Lehmann's bounds on two ¹A₁ levels of LiHe₂⁵⁺ (isosceles triangle with apex angle 45°, R = 1 bohr)

Two electrons move in the continuum around fixed nuclei: He(1) and He(2) are each a distance R from Li, at an angle of 45°, where R = 1. In atomic units Ĥ = h₁ + h₂ + 1/r₁₂, with h = −∇²/2 − 2/r_He(1) − 3/r_Li − 2/r_He(2). Energies omit the nuclear repulsion, 4/0.7654 + 2·6/1 ≈ 17.226. The point group is C2v, with He(1) at (0, 0.38, −0.40), Li at (0, 0, 0.53) and He(2) at (0, −0.38, −0.40). In the sector ¹A₁ (totally symmetric), the levels are E₀ ≤ E₁ ≤ …, with each multiplet counted once. Enclose the lowest few together.

Energy bounds are rounded outwards (lower ones and ρ down, upper ones up), and certified gaps are rounded up. The height above E₀ and its percentage come from the printed bounds.

The states of h below −1.24 are counted by the eigenvalues above 1 of its Birman–Schwinger kernel. Expanding that in 1950 Sturmians, with a bound on the rest, shows that eigenvalue number 30 is at most 0.955, so there are only 29: 12×a₁ + 7×b₂ + 7×b₁ + 3×a₂. Gaussian orbitals |i⟩ approximate those, and 5×a₁ + 3×b₂ + 3×b₁ + a₂ more allow for correlation. Bounds on their residuals prove h ≥ Σ eᵢ|i⟩⟨i| − 1.24(1 − P), where P projects on all 41. These are the main ones used below, with their radius about the centre of charge, their mean inverse distance from each kind of centre (which shows where they sit) and their e:

orbital | √⟨r²⟩ | ⟨1/r_He(1)⟩ | ⟨1/r_Li⟩ | e
1a₁ | 0.654 | 1.47 | 2.36 | −9.088
2a₁ | 0.816 | 1.62 | 1.93 | −6.752
3a₁ | 1.6 | 0.77 | 0.86 | −3.506
4a₁ | 1.5 | 0.87 | 0.91 | −3.009
5a₁ | 1.9 | 0.67 | 0.76 | −2.684
6a₁ | 1.8 | 0.69 | 0.66 | −2.512

Without repulsion a configuration has its bare energy, the sum of its e. A state with an electron outside P is only known to lie above −9.088 − 1.24 = −10.328, a ceiling on every bound from these orbitals. Bazley's projection restores part of the repulsion: by Cauchy–Schwarz, 1/r₁₂ is at least the operator that is (Q r₁₂ Q)⁻¹ on a set Q of configurations and 0 elsewhere, so that replacement lowers every level.

Alone in Q, a configuration is lifted by 1/⟨r₁₂⟩, which is less than its true ⟨1/r₁₂⟩, while the others stay at their bare energies. The lowest few are:

sector | configuration | bare | ⟨r₁₂⟩ | bare + 1/⟨r₁₂⟩ | ⟨1/r₁₂⟩
¹A₁ | (1a₁)² | −9.088 − 9.088 = −18.176 | 0.8166 | −16.95 | 1.62
¹A₁ | 1a₁ 2a₁ | −9.088 − 6.752 = −15.840 | 0.7660 | −14.53 | 1.78
¹A₁ | (2a₁)² | −6.752 − 6.752 = −13.504 | 1.040 | −12.54 | 1.34
¹A₁ | 1a₁ 3a₁ | −9.088 − 3.506 = −12.594 | 1.570 | −11.96 | 0.878
¹A₁ | 1a₁ 4a₁ | −9.088 − 3.009 = −12.097 | 1.560 | −11.46 | 0.868
¹A₁ | 1a₁ 5a₁ | −9.088 − 2.684 = −11.772 | 1.862 | −11.23 | 0.707
¹A₁ | 1a₁ 6a₁ | −9.088 − 2.512 = −11.600 | 1.759 | −11.03 | 0.687

That projection supplies a ρ ≤ Eₙ. Take the lowest n Ritz functions ψ of K correlated Gaussians, with upper bounds λ and residuals r = (Ĥ − λ)ψ. If their matrix of (Ĥ − x)(Ĥ − ρ) has k negative eigenvalues, then at least k levels lie between x and ρ, so Eₙ₋ₖ > x. That is Lehmann's bound. Even with half its kinetic energy, h is certified to stay above −13.8. So with T the electrons' kinetic energy and any s > 0, Ĥ + c ≥ (T + s)/2 for c = 27.6 + s/2. Dividing the product by Ĥ + c gives a weighted bound, in which (ρ + c)μ takes the place of ‖r‖² when x is near λ, for a certified μ ≥ 2⟨r|(T + s)⁻¹|r⟩. For comparison, "one by one" estimates the gap from applying that to single functions from the top down, each taking as its ρ the better of the result for the level above and Bazley's bound on it.

¹A₁ has 17·18/2 (a₁⊗a₁) + 10·11/2 (b₂⊗b₂) + 10·11/2 (b₁⊗b₁) + 4·5/2 (a₂⊗a₂) = 273 configurations. With Q made from the lowest orbitals:

orbitals | size of Q | E₀ ≥ | E₁ ≥ | E₂ ≥
1 | 1 | −16.952 | −15.840 | −13.504
2 | 3 | −16.899 | −14.504 | −12.594
3 | 4 | −16.886 | −14.497 | −12.594
4 | 5 | −16.880 | −14.497 | −12.594
6 | 12 | −16.849 | −14.464 | −12.462
9 | 21 | −16.843 | −14.434 | −12.435
13 | 34 | −16.838 | −14.431 | −12.433
29 | 140 | −16.825 | −14.412 | −12.418
35 | 202 | −16.783 | −14.370 | −12.375
41 | 273 | −16.743 | −14.276 | −12.321

Take n = 2, ρ = −12.321, s = 5 and c = 30.1. In brackets is each Ritz value's gap to its weighted lower bound, with both rounded outwards:

K | λ₀ | λ₁ | seconds
8 | −16.578 (0.780) | −14.044 (1.932) | 0.7
16 | −16.645 (0.234) | −14.118 (0.667) | 1.2
32 | −16.665 (0.041) | −14.146 (0.142) | 2.9
64 | −16.6682 (0.0062) | −14.152 (0.020) | 6.4
128 | −16.66880 (0.00069) | −14.1529 (0.0024) | 21
256 | −16.668858 (0.000092) | −14.15304 (0.00035) | 73

At K = 256, the certified gaps compare with the estimates from the matrix's diagonal alone:

level | ‖r‖²/(ρ − λ) | unweighted gap | μ(ρ + c)/(ρ − λ) | weighted gap | one by one
E₀ | 0.556/4.347858 ≈ 0.13 | 0.13 | 2.24×10⁻⁵·17.779/4.347858 ≈ 9.2×10⁻⁵ | 0.000092 | 0.00014
E₁ | 0.537/1.83204 ≈ 0.29 | 0.30 | 3.56×10⁻⁵·17.779/1.83204 ≈ 0.00035 | 0.00035 | 0.00035

level | leading configurations (uncertified) | best enclosure | height above E₀
E₀ | (1a₁)² 97% | [−16.668950, −16.668858] | —
E₁ | 1a₁ 2a₁ 97% | [−14.15339, −14.15304] | [2.515468, 2.515910] (±0.0088%)